Random isotopes in a harmonic sawtooth chain: the zero-point energy

Atoms of mass 1 on the infinite sawtooth chain (a base chain of A sites, with a tip B joined to both ends of each base bond) have one displacement x each. An A site (1/2 of all) has 2 tip bonds and 2 base bonds, and a B site has 2 tip bonds. A bond costs ½K(x_i − x_j)², with K = 4 (tip) and 1 (base), and each site has a tether 8x². Independently, with probability 1/2, each A atom has its mass multiplied by 4.
Bound the quantum ground-state energy per atom, e, with ħ = 1.

Bounds and ranges, including those in percent, are rounded outwards (lower ends down, upper ends up). Gaps and other percentages come from the printed bounds.

Let ξ = 1 or 1/4 be the factor on an A atom's inverse mass, so that ξ_k = ⟨ξᵏ⟩ = 5/8, 17/32, 65/128, 257/512. With D the force-constant matrix in mass-weighted coordinates, e = ½ tr √D per atom. This is 2.482070 to 2.482071 if every ξ = 1, and 1.850551 to 1.850552 if every ξ = 1/4. It is jointly concave in the ξ's and, as a trace norm, jointly convex in their square roots. By Jensen's inequality, the uniform crystal with ξ = 5/8 gives e ≤ 2.2172, and that with ξ = 9/16 = ⟨√ξ⟩² gives e ≥ 2.1659. With Φ the force constants, D has the spectrum of D′ = √Φ M⁻¹ √Φ, which is linear in the ξ's. Raising one ξ lowers D′^(−1/2), and with it the slope of e in any other, so e is also concave in the probability. Two pure domains thus give e ≥ 1/2 × 2.482070 + 1/2 × 1.850551 ≥ 2.1663.

At most μ₀ = 1 mode per atom can have ω > 0. The moments μ_k = tr Dᵏ per atom are sums over closed walks on the atoms. Staying has the weight 26/m on A and 24/m on B, and stepping along a bond −K/m. Using one A atom j times brings a factor ξ_j:
μ₁ = 12 + 13ξ₁ = 161/8
μ₂ = 288 + 32ξ₁ + 338ξ₂ + ξ₁² = 31229/64
μ₃ = 6912 + 1152ξ₁ + 1248ξ₂ − 48ξ₁² + 8788ξ₃ + 78ξ₁ξ₂ = 1633895/128
μ₄ = 165888 + 36864ξ₁ + 40960ξ₂ − 1024ξ₁² + 43264ξ₃ − 3200ξ₁ξ₂ + 228488ξ₄ + 2704ξ₁ξ₃ + 1353ξ₂² + 2ξ₁²ξ₂ = 177728633/512

Now 2e sums ω over the modes, and μ_k sums ω²ᵏ. By Hölder's inequality, e ≤ ½√(μ₀μ₁) ≤ 2.2431 and e ≥ ½√(μ₁³/μ₂) ≥ 2.0435. Polynomials that are nonnegative for ω ≥ 0 and have no odd power beyond ω, summed over the modes, do better:
(ω − 3)²(ω − 5)²(ω² + 16ω + 79) = ω⁶ − 83ω⁴ + 3811ω² − 15360ω + 17775 ≥ 0, so 30720e ≤ 17775μ₀ + 3811μ₁ − 83μ₂ + μ₃, or e ≤ 2.1724.
ω(ω − 4)²(ω − 5)²(101ω³ + 1818ω² + 11821ω + 29160) = 101ω⁸ − 8682ω⁶ + 291381ω⁴ − 5769200ω² + 11664000ω ≥ 0, so 23328000e ≥ 5769200μ₁ − 291381μ₂ + 8682μ₃ − 101μ₄, or e ≥ 2.1300.

Such polynomials with n double roots need the moments up to μ_2n, and the best roots are Gauss nodes. The moments are exact, from an expansion in the fluctuations of ξ with the listed number of terms.
n | μ_2n/μ_(2n−1) | terms | e ≥ | e ≤ | gap/upper bound | seconds from n − 1 to n
2 | 27.2 | 197 | 2.136 | 2.172 | 1.7% | 0.003
3 | 28.5 | 595 | 2.16433 | 2.16651 | 0.10% | 0.004
4 | 29.4 | 1552 | 2.166217 | 2.166362 | 0.0067% | 0.008
5 | 29.9 | 3664 | 2.166306 | 2.166352 | 0.0021% | 0.01
6 | 30.3 | 8304 | 2.166342 | 2.166349 | 0.00032% | 0.03
In all, 2.166342 ≤ e ≤ 2.166349.

The random mixture lies 0.001% to 0.002% above two pure domains, so zero-point motion strictly favours demixing. At other probabilities, with n = 13:
probability | μ₁ | μ₂ | e ≥ | e ≤ | excess over domains
0.1 | 24.025 | 624.77 | 2.418931 | 2.418932 | 0.0004% to 0.0006%
0.25 | 22.5625 | 573.44 | 2.324218 | 2.324219 | 0.001% to 0.002%
0.75 | 17.6875 | 402.54 | 2.008458 | 2.008459 | 0.001% to 0.002%
0.9 | 16.225 | 351.32 | 1.913716 | 1.913717 | 0.0006% to 0.0008%